Bose–Bose mixture on the triangular lattice at filling 3/4 + 1/4

Each site of the infinite triangular lattice holds any number of bosons a and b, with n = n_a + n_b. A site has 6 neighbours.
H = −Σ_⟨ij⟩ K_ij + Σ u_i, with K_ij = a_i†a_j + ¼b_i†b_j + h.c. and u = 8n_a(n_a − 1) + 8n_b(n_b − 1) + 12n_a n_b.
Bound e, the lowest energy per site at mean density ⟨n_a⟩ = 3/4 and ⟨n_b⟩ = 1/4.

Bounds and percentage ranges are rounded outwards (lower ends down, upper ends up). Gaps and other percentages come from the printed numbers.

Anderson's bound writes H as a sum of overlapping cluster Hamiltonians h, each at least its lowest level. A chemical potential handles the density: replacing u by v = u + 0.42n_a − 2.4n_b shifts e by −0.285. Each h conserves N = Σ n, so small N can be diagonalized (levels at or near the minimum are rounded down, to certified floors). For the tail of large N, h is bounded by a sum of one-site floors, since K_ij ≤ κ_i + κ_j with κ = n_a + ¼n_b, and minimizing over the composition gives u ≥ 7n² − 8n. Of the coefficients of n_a and n_b, the lower is used for n.
A bond has h = −K₁₂ + (1/6)(v₁ + v₂). On |a, b⟩, |ab, 0⟩ (symmetrized) it is [−0.33, −5/4; −5/4, 1.67]. For N = 0…3 the lowest levels, with their (N_a, N_b), are 0, −0.9301 (1, 0), −0.9308 (1, 1), 0.142 (1, 2). For whole n the floor is (7/6)n² − (679/300)n ≥ 2n − 3.86 on each end, so h ≥ 2N − 7.72, which is at least 0.28 from N = 4 on. So e ≥ 0.285 + 3 × (−0.9308) ≥ −2.508.

For the star of bonds around a site, let h be 0.51u − 2.16n_a − 3.27n_b at the centre, plus the mean of 0.49u − 1.3n_a − 2.07n_b − 3K over its 6 neighbours. For N = 0…10 the lowest levels, with their (N_a, N_b), are 0, −3.302 (0, 1), −3.881 (1, 1), −4.389 (2, 1), −4.868 (4, 0), −5.232 (5, 0), −5.4322 (6, 0), −5.4323 (7, 0), −5.191 (6, 2), −4.779 (5, 4), −4.243 (5, 5), and none is below −3.585 from there to N = 15. For whole n the floor is 3.57n² − 9.24n ≥ n − 6.67 on the centre and (343/600)n² − 1.37n ≥ n − 184/75 on each of 6 tips, so h ≥ N − 21.39, which is at least −5.39 from N = 16 on. The stars add up to H with u replaced by u − 3.46n_a − 5.34n_b, so e ≥ 3.93 − 5.4323 ≥ −1.503.

Trial states bound e from above. The best Gutzwiller product of one-site states that was found has probabilities P(0), P(1), … ≈ 0.144, 0.716, 0.135, 0.005, <0.001, … with |⟨a⟩| = 0.71 and |⟨b⟩| = 0.37. From its unrounded amplitudes, on-site energy 2.1415 and hopping −3.1933 give e ≤ −1.051. Products of clusters of 2 sites, holding 1/6 of the bonds, give −1.069. Those of 3 sites, holding 1/3 of the bonds, give −1.091.

In the table, a cluster's bonds first have equal weights within a class, each with its share of its ends. Then each u, n_a, n_b and bond gets its own weight. The chemical potential is optimized for every entry. Sectors up to the listed N are certified one by one, on symmetric states, which hold the lowest level by Perron–Frobenius. An asterisk means that the tail's floor is reached, so a higher N could do better. Gaps from the reweighted bounds to −1.091 are relative to T = 3.19, the size of the hopping energy in the cluster product.
clusters | sites | N ≤ | states in the largest sector | e ≥ (equal) | e ≥ (reweighted) | gap | seconds
bonds | 2 | 18 | 50 | −2.507 | −2.507 | 44% | 0.8
pairs of adjacent bonds | 3 | 7 | 78 | −2.055 | −2.002 | 29% | 0.5
triangles | 3 | 7 | 28 | −1.997 | −1.997 | 28% | 0.2
two triangles on one bond | 4 | 8 | 349 | −1.784 | −1.765 | 21% | 2
stars | 7 | 14 | 11984 | −1.522* | −1.500* | 13% | 16

For the stars, leaving the weights of n or of u unoptimized gives −1.515 or −1.504. With all weights free, also making equivalent sites agree on every P(n) up to n = 4 gives −1.488. Thus −1.488 ≤ e ≤ −1.091, and the Gutzwiller bound is too high by 1.2% to 14% of T.

With the hopping scaled by s, using reweighted two triangles on one bond:
s | e ≥ | Gutzwiller e ≤
1/4 | −0.087 | 0.000
1/2 | −0.404 | −0.00002
3/4 | −0.985 | −0.348
5/4 | −2.677 | −1.911
3/2 | −3.681 | −2.858
2 | −5.825 | −4.901
As e is concave in s, the true hopping energy at s = 1 is at least (−5.825 + 1.091)/1 = −4.734 and at most (−1.091 + 0.404)/0.5 = −1.374.